A local energy with a node for a quadratic-plus-quartic potential in three dimensions

(a) A particle in three dimensions has H = −∇² + V with V = 4r⁴ + r²/4 (ħ²/2m = 1). E₀ < E₁ < … are its levels with angular momentum ℓ = 1. Bound the excited level E₁.
(b) As in (a), with V = 4r⁴ + 4r².

Bounds are rounded outwards (lower ones down, upper ones up). Gaps and percentages come from the rounded numbers as printed.

(a) Writing ψ = rYf(r), with Y a spherical harmonic, makes f a radial function in 5 dimensions, with ∇²f = f″ + 4f′/r and weight r⁴.

Let ξ = P exp(−∫W dr) have one node. States that vanish at ξ's node form a subspace of codimension one, on which Barta's argument works on each side, so E₁ ≥ inf U with U = Hξ/ξ = V + div W − W² + (2WP′ − ∇²P)/P and div W = W′ + 4W/r. W is chosen to cancel the pole, and primes mean d/dr.

Take P = r² − 3/4 and W = 10r/3. Then
  2WP′ − ∇²P = 40r²/3 − 10 = (40/3)(r² − 3/4)
  V + div W − W² = 4r⁴ − 391r²/36 + 50/3
  U = 4r⁴ − 391r²/36 + 30
  U − 181/8 = 4r⁴ − 391r²/36 + 59/8 = 4(r² − 391/288)² + 47/20736 ≥ 0
so E₁ ≥ 181/8 > 22.62.

Upper bound. The eigenvalues of H on any two-dimensional subspace, its Ritz values, lie above E₀ and E₁ in turn. Take φ = √r·e^(−2r²) and the orthogonal χ = (r² − 3/4)φ. Matrix elements are taken as (g, Hh) = ∫(g′h′ + Vgh). Averaging over the normalized φ², ⟨rⁿ⁺²⟩/⟨rⁿ⟩ = (n + 6)/8, so ⟨1/r²⟩ = 2, ⟨r²⟩ = 3/4, ⟨r⁴⟩ = 3/4, ⟨r⁶⟩ = 15/16 and ⟨r⁸⟩ = 45/32. Then
  (φ, Hφ) = ⟨4r⁴ + 65r²/4 − 4 + 1/(4r²)⟩ = 3 + 195/16 − 4 + 1/2 = 187/16
  (φ, Hχ) = ⟨4r⁶ + 53r⁴/4 − 387r²/16 + 17/4 − 3/(16r²)⟩ = 15/4 + 159/16 − 1161/64 + 17/4 − 3/8 = −37/64
  (χ, Hχ) = ⟨4r⁸ + 41r⁶/4 − 337r⁴/8 + 2137r²/64 − 33/8 + 9/(64r²)⟩ = 45/8 + 615/64 − 1011/32 + 6411/256 − 33/8 + 9/32 = 1239/256
  ‖χ‖² = ⟨r⁴ − 3r²/2 + 9/16⟩ = 3/4 − 9/8 + 9/16 = 3/16
The Ritz values solve (E − 187/16)(E − 413/16) = 1369/768, so E₀ ≤ 75/4 − √((113/16)² + 1369/768) = 75/4 − √29757/24 < 11.57 and E₁ ≤ 75/4 + √((113/16)² + 1369/768) = 75/4 + √29757/24 < 25.94.

So 22.62 ≤ E₁ ≤ 25.94, a gap of 23% of the spacing E₁ − E₀ (14.3). Numerically (uncertified) E₁ ≈ 25.746. On the same scale the lower bound misses it by 22%, and the upper by 1.4%.

(b) Take P = r² − 2/3 and W = 15r/4. Then
  2WP′ − ∇²P = 15r² − 10 = 15(r² − 2/3)
  V + div W − W² = 4r⁴ − 161r²/16 + 75/4
  U = 4r⁴ − 161r²/16 + 135/4
  U − 219/8 = 4r⁴ − 161r²/16 + 51/8 = 4(r² − 161/128)² + 191/4096 ≥ 0
so E₁ ≥ 219/8 > 27.37.

Upper bound. Take φ = e^(−2r²) and the orthogonal χ = (r² − 5/8)φ. Averaging over the normalized φ², ⟨rⁿ⁺²⟩/⟨rⁿ⟩ = (n + 5)/8, so ⟨r²⟩ = 5/8, ⟨r⁴⟩ = 35/64, ⟨r⁶⟩ = 315/512 and ⟨r⁸⟩ = 3465/4096. Then
  (φ, Hφ) = ⟨4r⁴ + 20r²⟩ = 35/16 + 25/2 = 235/16
  (φ, Hχ) = ⟨4r⁶ + 35r⁴/2 − 41r²/2⟩ = 315/128 + 1225/128 − 205/16 = −25/32
  (χ, Hχ) = ⟨4r⁸ + 15r⁶ − 631r⁴/16 + 349r²/16⟩ = 3465/1024 + 4725/512 − 22085/1024 + 1745/128 = 2395/512
  ‖χ‖² = ⟨r⁴ − 5r²/4 + 25/64⟩ = 35/64 − 25/32 + 25/64 = 5/32
The Ritz values solve (E − 235/16)(E − 479/16) = 125/32, so E₀ ≤ 357/16 − √((61/8)² + 125/32) = 357/16 − 19√11/8 < 14.44 and E₁ ≤ 357/16 + √((61/8)² + 125/32) = 357/16 + 19√11/8 < 30.19.

So 27.37 ≤ E₁ ≤ 30.19, a gap of 18% of the spacing E₁ − E₀ (15.6). Numerically (uncertified) E₁ ≈ 29.988. On the same scale the lower bound misses it by 17%, and the upper by 1.3%.